Weighted clusters for the transverse-field Ising ferromagnet on a 1/6-depleted body-centred cubic lattice, J = (−0.4, −0.6, −1), h = 3

Spins 1/2 with Pauli matrices X, Y, Z sit on an infinite body-centred cubic lattice with 1/6 of its sites removed. Its 3D cell has five sites (A1, A2, B1, B2, C), and B1(−1,0,0) is B1 shifted by (−1,0,0) cells. Each cell's 16 bonds form three symmetry classes:
class 1, J₁ = −0.4: A1–B1, A1–B1(−1,0,0), A1–B1(0,1,0), A1–B1(−1,1,0), A2–B2, A2–B2(−1,0,0), A2–B2(0,−1,0), A2–B2(−1,−1,0) (making sheets)
class 2, J₂ = −0.6: A1–C(0,0,−1), A1–C(−1,0,−1), A2–C, A2–C(−1,0,0) (making one-dimensional strands)
class 3, J₃ = −1: A1–B2, A1–B2(−1,0,0), A2–B1, A2–B1(−1,0,0) (making chains)
H = Σ J ZᵢZⱼ − h Σ Xᵢ counts each bond once, with h = 3. Bound the ground-state energy per site, e.

Bounds are rounded outwards (lower ones down, upper ones up), and a tiny safety margin can shift even round values. Gaps and percentages come from the printed numbers.

Let z₁, z₂, z₃ be the means of ⟨ZZ⟩ over each class and x(A), x(B), x(C) those of ⟨X⟩ over each letter's sites. Then e = −0.64 z₁ − 0.48 z₂ − 0.8 z₃ − 1.2 x(A) − 1.2 x(B) − 0.6 x(C). A site's X term anticommutes with its half of its bonds, of norm 2.4 at an A site, 1.8 at a B site and 1.2 at a C site. Their squares add, so e ≥ −(2/5)√(3² + 2.4²) − (2/5)√(3² + 1.8²) − (1/5)√(3² + 1.2²) ≥ −3.5824.

Any state bounds e from above. These repeat a unit along the given cell vectors, perhaps with commuting or disjoint gates on top, so that interval arithmetic can evaluate them on the infinite lattice.
optimized unit | repeated by | e ≤
five unentangled spins | (1,0,0) (0,1,0) (0,0,1) | −3.1118
five spins with 16 commuting gates exp(−iθSᶻSᶻ), one a bond, in local axes | (1,0,0) (0,1,0) (0,0,1) | −3.1470
one 15-site cluster | (1,1,0) (1,0,1) (1,−1,−1) | −3.1357
one 15-site cluster joined by three 4-site gates | (3,0,0) (1,0,1) (0,1,0) | −3.1448

For Anderson's cluster bound, spread one cell's total couplings, −3.2 for z₁, −2.4 for z₂, −4 for z₃, −6 for x(A), −6 for x(B) and −3 for x(C), over the matching terms in a cluster, to make an operator W. Averaged over its symmetry copies, ⟨W⟩ = 5e in the ground state, so e ≥ λ/5 for its lowest eigenvalue λ. The weights can be tuned, and other terms added with weights that cancel over equivalent places, since neither changes that average. These are five of 35 clusters tried with tuned weights, each the best trade-off of bound and simplicity in its size range, except IV, picked as a weaker contrast:
I, a square with three of its 16 neighbours: A1, B1, A1(1,0,0), B2, C(0,0,−1), A2(0,1,0), A2(1,1,0)
II, a class-2 bond with seven of its ten neighbours: A1, C(0,0,−1), A1(1,0,0), B2, B2(−1,0,0), B1, B1(0,1,0), B1(−1,0,0), B1(−1,1,0)
III, A1 with its eight neighbours and two further sites: A1, B2, B2(−1,0,0), C(0,0,−1), C(−1,0,−1), A1(1,0,0), A1(−1,0,0), B1, B1(−1,0,0), B1(0,1,0), B1(−1,1,0)
IV, C with its four neighbours and six further sites: C, A2, A1(0,0,1), A2(1,0,0), A1(1,0,1), B1, B2(0,0,1), B2, B1(0,0,1), B2(0,−1,0), B1(0,1,1)
V, A1 with its eight neighbours and four further sites: A1, B2, B2(−1,0,0), C(0,0,−1), C(−1,0,−1), A1(1,0,0), A1(−1,0,0), A2, A2(0,1,0), B1, B1(−1,0,0), B1(0,1,0), B1(−1,1,0)

The table has certified lower bounds on e, with the number of free weights in brackets. The gap is from a row's best bound to the best trial state's energy, relative to that energy's magnitude, 3.1470.
cluster | sites | bonds by class | equal weights | tuned weights | added pair terms | added three-site terms | gap | seconds
I | 7 | 4+2+2 | −3.3716 | −3.2575 (3) | −3.2529 (8) | −3.2529 (20) | 3.4% | 0.5
II | 9 | 6+2+3 | −3.2876 | −3.2289 (9) | −3.2267 (31) | −3.2267 (133) | 2.5% | 6
III | 11 | 8+4+4 | −3.2764 | −3.2087 (5) | −3.2070 (14) | −3.2070 (53) | 1.9% | 4
IV | 11 | 8+4+4 | −3.2879 | −3.2577 (1) | none free | none free | 3.5% | 1
V | 13 | 12+4+8 | −3.2379 | −3.1962 (8) | −3.1927 (21) | not run | 1.5% | 12
On V, tuned weights close 46% of the gap from −3.2379 and added pair terms 3.9%. The 9 sites of II beat the 11 of IV by 0.031.

Number the sites of III from 1 to 11. Each row's terms share its weight evenly.
for | terms | equal weight | mean in a ground state of that W | tuned weight
z₁ | 1–8, 1–9, 1–10, 1–11 | −1.6 | 0.294 | −3.2
z₁ | 6–8, 6–10, 7–9, 7–11 | −1.6 | 0.255 | 0
z₂ | 1–4, 1–5 | −1.2 | 0.319 | −2
z₂ | 4–6, 5–7 | −1.2 | 0.285 | −0.4
z₃ | 1–2, 1–3 | −2 | 0.504 | −3.2
z₃ | 2–6, 3–7 | −2 | 0.433 | −0.8
x(A) | 1 | −2 | 0.717 | −5.7
x(A) | 6, 7 | −4 | 0.859 | −0.3
x(B) | 2, 3 | −2 | 0.778 | −3.8
x(B) | 8, 9, 10, 11 | −4 | 0.931 | −2.2
x(C) | 4, 5 | −3 | 0.919 | −3
Equal weights let x(B) be 0.778 on site 2 but 0.931 on the equivalent site 8. Tuning gives these two terms the weights −1.9 and −0.55, and both means become 0.883 in a mixture of the tuned W's lowest states. With these rounded weights, interval Cholesky factorization proves W ≥ −16.0439, so e ≥ −3.2088. The table's −3.2087 comes from a separate certificate, with the weights tuned to seven decimals.

The best lower bound is the table's entry for V with added pair terms, whose certificate isn't printed. So −3.1927 ≤ e ≤ −3.1470, which is 0.0352 to 0.0809 below the unentangled state's −3.1118. Quantum Monte Carlo on 960 sites at temperature 1/10 gives an uncertified −3.1528 ± 0.0011, 87% of the way from the lower bound to the upper.
uncertified mean | optimum of cluster V | best trial state | difference × coefficient in e
z₁ | 0.3014 | 0.3586 | −0.0366
z₂ | 0.2719 | 0.2968 | −0.0120
z₃ | 0.3413 | 0.3988 | −0.0460
x(A) | 0.8303 | 0.7800 | 0.0604
x(B) | 0.8703 | 0.8168 | 0.0642
x(C) | 0.9256 | 0.8998 | 0.0155
The last column adds up to 0.0455, which differs from cluster V's gap of 0.0457 owing to rounding.

Retuning cluster III, without added terms, at other values of h gives these bounds, beside some of its uncertified means:
h | e ≥ | x(A) | x(B) | x(C)
0 | −1.9201 | 0.00 | 0.00 | 0.00
1 | −2.0585 | 0.22 | 0.28 | 0.39
2 | −2.4756 | 0.49 | 0.57 | 0.71
4 | −4.1301 | 0.93 | 0.96 | 0.98
5 | −5.0967 | 0.96 | 0.98 | 0.99
7 | −7.0651 | 0.98 | 0.99 | 1.00
Used as a trial state at another h, the original ground state has energy e + (−0.4 x(A) − 0.4 x(B) − 0.2 x(C))(h − 3), which can't be below that row's bound. Since e ≤ −3.1470, h = 5 gives 0.4 x(A) + 0.4 x(B) + 0.2 x(C) ≤ (−5.0967 + 3.1470)/(−2) ≤ 0.975 and h = 2 gives 0.4 x(A) + 0.4 x(B) + 0.2 x(C) ≥ (−2.4756 + 3.1470)/1 ≥ 0.671.